A waveguide of width 3 with one bulge

x | 0 | 1 | 7 | 8 | 10 | 14 | 16
ceiling | 3 | 4 | 6 | 6 | 5 | 2 | 3
floor | 0 | 0 | 0 | 0 | 0 | 0 | 0

Two hard walls run straight between these heights, and level beyond them. Bound the eigenvalues λₙ of −∇² below the continuum.

Bounds are rounded outwards (lower ones down, upper ones up), and all levels with the potential V are rounded down. Gaps and percentages come from the printed numbers.

The continuum's edge is π²/9 = 1.096623. A cross-section of width w costs at least V = π²/w², so the lowest level of −f″ + Vf is a lower bound. Trial states f(x) times the local transverse ground state instead see W = V + (π²(a² + ab + b²)/3 + (a − b)²/4)/w², where a and b are the floor's and ceiling's slopes. So every level of −f″ + Wf is an upper bound (Born–Huang).

x | w | a, b | Ww²
0 to 1 | 3 to 4 | 0, 1 | 4π²/3 + 1/4 = 13.41
1 to 7 | 4 to 6 | 0, 1/3 | 28π²/27 + 1/36 = 10.26
7 to 8 | 6 | 0, 0 | π² = 9.870
8 to 10 | 6 to 5 | 0, −1/2 | 13π²/12 + 1/16 = 10.75
10 to 14 | 5 to 2 | 0, −3/4 | 19π²/16 + 9/64 = 11.86
14 to 16 | 2 to 3 | 0, 1/2 | 13π²/12 + 1/16 = 10.75

At the energy edge − κ², the solution that decays on the left starts with f′/f = κ. By Sturm, a level lies lower exactly if f has a node or ends with f′/f < −κ. In unit steps, integrate with each step's least V at κ = 0.86, and with its largest W at κ = 0.8. The integration carries unrounded values.

to x | w there | least V | f′/f | largest W | f′/f
1 | 4 | 0.617 | 0.613 | 1.490 | 0.985
2 | 13/3 | 0.526 | 0.489 | 0.641 | 0.601
3 | 14/3 | 0.453 | 0.395 | 0.547 | 0.435
4 | 5 | 0.395 | 0.311 | 0.471 | 0.314
5 | 16/3 | 0.347 | 0.229 | 0.411 | 0.202
6 | 17/3 | 0.307 | 0.145 | 0.361 | 0.085
7 | 6 | 0.274 | 0.052 | 0.320 | −0.053
8 | 6 | 0.274 | −0.032 | 0.274 | −0.263
9 | 11/2 | 0.274 | −0.121 | 0.356 | −0.505
10 | 5 | 0.326 | −0.173 | 0.430 | −1.083
11 | 17/4 | 0.395 | −0.163 | 0.657 | node
12 | 7/2 | 0.546 | 0.018 | 0.968 | –
13 | 11/4 | 0.806 | 0.403 | 1.568 | –
14 | 2 | 1.305 | 0.865 | 2.965 | –
15 | 5/2 | 1.579 | 1.076 | 2.689 | –
16 | 3 | 1.097 | 0.895 | 1.721 | –

The first ends above −0.86 with no node, so no level is below 0.3570. The second has a node, so λ₁ ≤ 0.4567. These and finer steps give these levels, where with V only the first is a bound:

step | levels with V | with W
1 | 0.3749, 0.5874, 0.8246, 1.0781 | 0.4425, 0.7210, 1.0369
1/4 | 0.3903, 0.6184, 0.8712 | 0.4215, 0.6807, 0.9721
1/32 | 0.3953, 0.6282, 0.8861 | 0.4161, 0.6701, 0.9552

Cutting off a lead 1.5 widths down with a Robin wall of coefficient κ leaves a tail that costs at least its threshold minus κ². So λₙ is at least the smaller of that and the cut region's n-th level, which finite elements bound by Lehmann–Goerisch. The same functions, with tails that decay at the rate κ, give upper bounds. Binding is the edge minus the upper bound.

n | κ | lower | upper | binding/edge | gap/binding
1 | 0.8275 | 0.411710 | 0.411711 | 62.5% | 0.00015%
2 | 0.6595 | 0.661475 | 0.661476 | 39.7% | 0.00023%
3 | 0.4093 | 0.928999 | 0.929003 | 15.3% | 0.0024%

Neumann cuts at x = 0 and 16 leave level 4 at or above 1.184, so exactly three levels lie below the edge. Of the binding energies of the first three, in steps of 1/32, V gives 102%, 108% and 126%, and W gives 99%, 98% and 84%.